A particle in a polyiamond of 24 triangles

·· ·· ▲A ▼B ▲C ▼D ▲E
▼F ▲G ▼H ▲I ▼J ▲K ··
▲L ▼M ▲N ▼O ▲P ▼Q ▲R
▼S ▲T ▼U ▲V ▼W ▲X ··

These equilateral triangles of side 1 are joined along their common edges. Bound the lowest eigenvalue λ₁ of the continuum −∇² with hard walls. How fast do the bounds converge?

Bounds are rounded outwards (lower ones down, upper ones up), and the tabulated levels μ are rounded down. Gaps and errors come from the printed numbers.

The area is 6√3, so Faber–Krahn gives λ₁ ≥ 1.748. Along the three lattice directions, chord lengths ℓ are at most (4, 4, 4) in O; (4, 4, 3) in A, H, I, M, N and P; (4, 3, 3) in B, C, G, J, Q, U and W. Each chord costs at least π²/ℓ², |∇ψ|² is 2/3 of the three squared derivatives' sum, and no triangle, listed or not, has a smaller Σ1/ℓ² than the first, so λ₁ ≥ (2π²/3)(1/16 + 1/16 + 1/16) ≥ 1.233.

Crouzeix–Raviart functions are linear on each triangle and match only at edge midpoints. Their lowest level μ obeys μu = 16u − 4s, where s sums u over the other edges of an edge's two triangles. By Collatz–Wielandt, the largest s/u for any positive u on the 28 inner edges bounds μ from below:

edge | u | s | s/u ≤
AB | 22 | 49 + 28 = 77 | 3.500
AH | 49 | 22 + 66 + 83 = 171 | 3.490
BC | 28 | 22 + 25 + 52 = 99 | 3.536
CD | 25 | 28 + 52 + 8 = 88 | 3.520
CJ | 52 | 28 + 25 + 80 + 49 = 182 | 3.500
DE | 8 | 25 | 3.125
FG | 37 | 66 + 64 = 130 | 3.514
GH | 66 | 49 + 37 + 64 + 83 = 233 | 3.531
GM | 64 | 37 + 66 + 45 + 78 = 226 | 3.532
HI | 83 | 49 + 66 + 80 + 99 = 294 | 3.543
IJ | 80 | 52 + 83 + 99 + 49 = 283 | 3.538
IO | 99 | 83 + 80 + 96 + 91 = 350 | 3.536
JK | 49 | 52 + 80 + 41 = 173 | 3.531
KQ | 41 | 49 + 64 + 30 = 143 | 3.488
LM | 45 | 64 + 17 + 78 = 159 | 3.534
LS | 17 | 45 + 15 = 60 | 3.530
MN | 78 | 64 + 45 + 96 + 71 = 276 | 3.539
NO | 96 | 99 + 78 + 71 + 91 = 339 | 3.532
NU | 71 | 78 + 96 + 36 + 41 = 251 | 3.536
OP | 91 | 99 + 96 + 64 + 63 = 322 | 3.539
PQ | 64 | 41 + 91 + 63 + 30 = 225 | 3.516
PW | 63 | 91 + 64 + 38 + 29 = 222 | 3.524
QR | 30 | 41 + 64 = 105 | 3.500
ST | 15 | 17 + 36 = 53 | 3.534
TU | 36 | 71 + 15 + 41 = 127 | 3.528
UV | 41 | 71 + 36 + 38 = 145 | 3.537
VW | 38 | 63 + 41 + 29 = 133 | 3.500
WX | 29 | 63 + 38 = 101 | 3.483

So μ ≥ 16 − 4×294/83 = 152/83, from HI. Liu's bound 1/λ₁ ≤ 1/μ + (0.1893h)² allows for what such functions miss on triangles of side h. With h = 1 it gives λ₁ ≥ 1.718. From above, take a continuous piecewise linear ψ with these values on the lattice with h = 1/2, where dots lie on the wall:

             ·   ·   ·   ·   ·
           ·   5   5   3   1   ·
 ·   ·   ·   8  11   8   ·   ·   ·
   ·   4  11  16  15   9   ·
     ·  11  17  19  15   7   ·
   ·   8  15  19  17  10   3   ·
 ·   4  10  14  15  10   ·   ·   ·
   ·   4   7   8   7   3   ·
     ·   ·   ·   ·   ·   ·   ·

With Σψ² = 3925 and Σψψ′ = 10162 over neighbouring pairs, λ₁ ≤ 32(11775 − 10162)/(11775 + 10162) ≤ 2.353. On finer meshes, the same two methods give:

h | edges | μ | lower | upper | gap/upper | time
1/2 | 128 | 2.0666 | 2.0290 | 2.3444 | 13% | 10 ms
1/4 | 544 | 2.1343 | 2.1241 | 2.2313 | 4.8% | 30 ms
1/8 | 2240 | 2.15981 | 2.15720 | 2.19558 | 1.7% | 60 ms
1/16 | 9088 | 2.16960 | 2.16894 | 2.18337 | 0.66% | 0.5 s (also bounding λ₂ to λ₅)

Given λ₂ ≥ 4.84 from the last mesh, Lehmann–Goerisch with 2017 quartic functions narrows this to 2.176062 ≤ λ₁ ≤ 2.176117.

Against λ₁ ≈ 2.17609, halving h divides the lower bound's error by 2.83, 2.75 and 2.64 in turn, and the upper bound's by 3.05, 2.83 and 2.68. The widest corners are 300°, where ψ grows as r^(3/5), so the factor should tend to 2^(6/5) = 2.30 rather than 4.